²¹F in the d5/2–s1/2–d3/2 shell model with a Gaussian force

²¹F is modelled as one proton and four neutrons outside an inert ¹⁶O core, in the finite basis of the orbits 0d5/2, 1s1/2 and 0d3/2 at ε = 0, 0.9 and 5.1 MeV. They interact only through the force v exp(−r₁₂²/(0.6 b)²), for oscillator orbitals of length b, with v = −60, −60, 12 and 12 MeV in triplet-even, singlet-even, triplet-odd and singlet-odd states. Bound the ground-state energy E, the lowest of 822 levels.

Bounds are rounded outwards (lower ones down, upper ones up). Gaps come from the printed numbers.

Diagonal elements of the interaction V, in MeV:
d5/2–d5/2, J = 0…5: −1.99, −1.05, −0.47, −0.71, −0.23, −1.36
d5/2–s1/2, J = 2, 3: −0.43, −1.19 (T = 0) and −0.68, 0.09 (T = 1)
d5/2–d3/2, J = 1…4: −2.49, −1.13, −0.60, −1.36 (T = 0) and 0.15, −0.18, 0.06, −1.08 (T = 1)
s1/2–s1/2, J = 0, 1: −1.68, −1.68
s1/2–d3/2, J = 1, 2: −1.19, −0.68 (T = 0) and 0.09, −0.43 (T = 1)
d3/2–d3/2, J = 0…3: −1.27, −0.85, −0.27, −1.13
Between J = 0 pairs in d5/2, s1/2, d3/2, V ≈ [−1.99, −0.66, −1.75; −0.66, −1.68, −0.54; −1.75, −0.54, −1.27].

Average over all determinants of protons (d5/2)¹, neutrons (d5/2)⁴. Pair counts times means of the unrounded V, isospin 0 then 1, are (7/3)·(−1.101) + (23/3)·(−0.426) for d5/2–d5/2. With Σε = 0, this centroid gives E ≤ −5.83.

H is the sum over 10 pairs of V + (ε₁ + ε₂)/4, whose lowest eigenvalues, with their (J, T), are at least −3.113 (0, 1), −2.958 (1, 0), −1.651 (3, 0) and −1.363 (5, 0). So E ≥ 10·(−3.113) ≥ −31.13. By Sasaki's bound one pair state holds at most (5 − 1)/2 = 2 pairs, so filling the multiplets gives E ≥ 6·(−3.113) + 4·(−2.958) ≥ −30.51.

Minimizing ⟨H⟩ over two-body density matrices that obey necessary conditions gives a lower bound. Coupled to good angular momentum, the matrix has 63 entries, with ⟨T²⟩ ≥ 15/4. D, Q and G require ⟨O†O⟩ ≥ 0 for O = aa, a†a† and a†a, and T1 and T2 require ⟨O†O + OO†⟩ ≥ 0 for a†a†a† and a†a†a, in blocks labelled by the rank and isospin of O. Where a row's optimum clearly violates a block not yet imposed, one is named. The last row gives up isospin averaging, to fix exactly Z = 1 valence proton.
conditions | blocks, largest size | E ≥ | gap | violated eigenvalue | time
D | 10, 5 | −31.13 | 662% | G(1, 0): −0.86 | 30 ms
DQ | 20, 5 | −31.13 | 662% | G(1, 0): −0.86 | 40 ms
DG | 22, 8 | −12.51 | 101% | T2(3/2, 1/2): −0.052 | 60 ms
DQG | 32, 8 | −12.51 | 101% | T2(3/2, 1/2): −0.052 | 70 ms
+T1 | 45, 22 | −12.51 | 101% | T2(3/2, 1/2): −0.052 | 0.2 s
+T2 | 60, 66 | −11.67 | 76% | – | 1 s
+sharp Z | 64, 130 | −9.65 | 15% | – | 22 s
From above, Hartree–Fock (0.2 s) gives −7.44 and diagonalization (822 states, 30 ms) gives −9.15. So −9.65 ≤ E ≤ −9.15 MeV, with the lower bound from the +sharp Z row, whose own certificate isn't printed. Gaps to that upper bound are shares of 3.32 MeV, the trial state's gain below the centroid.

In the trial state, the DQG certificate's squares make up its gap of 3.36 MeV (G 51%, D 49%). Of its 12 G blocks, these matter most. Listed, from unrounded values, are the lowest eigenvalue at the DQ optimum, the MeV lost if the block is dropped, its squares' value in the trial state, and the main transitions in its leading square.
block | eigenvalue | loss | value | transitions
(1, 0) | −0.86 | 5.2 | 0.82 | 52% d3/2→d5/2, 27% d3/2→d3/2, 12% s1/2→s1/2
(3, 0) | −0.86 | 1.7 | 0.64 | 51% d5/2→d5/2, 19% d3/2→d5/2, 19% s1/2→d5/2
(2, 0) | −0.72 | 0.61 | 0.16 | 58% d3/2→s1/2, 22% s1/2→d5/2, 9% s1/2→d3/2
(5, 0) | −0.86 | 0.040 | 0.09 | 100% d5/2→d5/2

The orbits' occupations (uncertified), and the number of pairs in the fullest J = 0 isotriplet, with I the total spin:
optimum | d5/2 | s1/2 | d3/2 | pairs | ⟨I²⟩
DQ | 3.46 | 0.81 | 0.73 | 10.00 | −100.8
DQG | 4.11 | 0.62 | 0.27 | 1.84 | 0.3
+T1 | 4.11 | 0.62 | 0.27 | 1.84 | 0.3
+T2 | 3.98 | 0.76 | 0.26 | 1.67 | 0.3
Hartree–Fock | 4.60 | 0.36 | 0.05 | 0.72 | 14.8
diagonalization | 4.42 | 0.42 | 0.16 | 1.43 | 8.8
The +T2 optimum is still no state, as an odd number of nucleons has ⟨I²⟩ ≥ 3/4.

Neighbouring nuclei, with the same H, have these two lower bounds and upper bound:
nucleus | DQG | +T2, proton number fixed exactly | E ≤
¹⁹F | −6.25 | −5.57 | −5.22
²⁰F | −9.80 | −7.73 | −6.32
²¹F | −12.51 | −9.65 | −9.15
²²F | −15.24 | −11.44 | −10.15
²³F | −17.90 | −13.14 | −12.85
Removing a neutron from ²¹F changes E by 1.42 to 3.33 MeV. E(²⁰F) + E(²²F) − 2E(²¹F) is between −0.87 and 2.83, which leaves its sign open.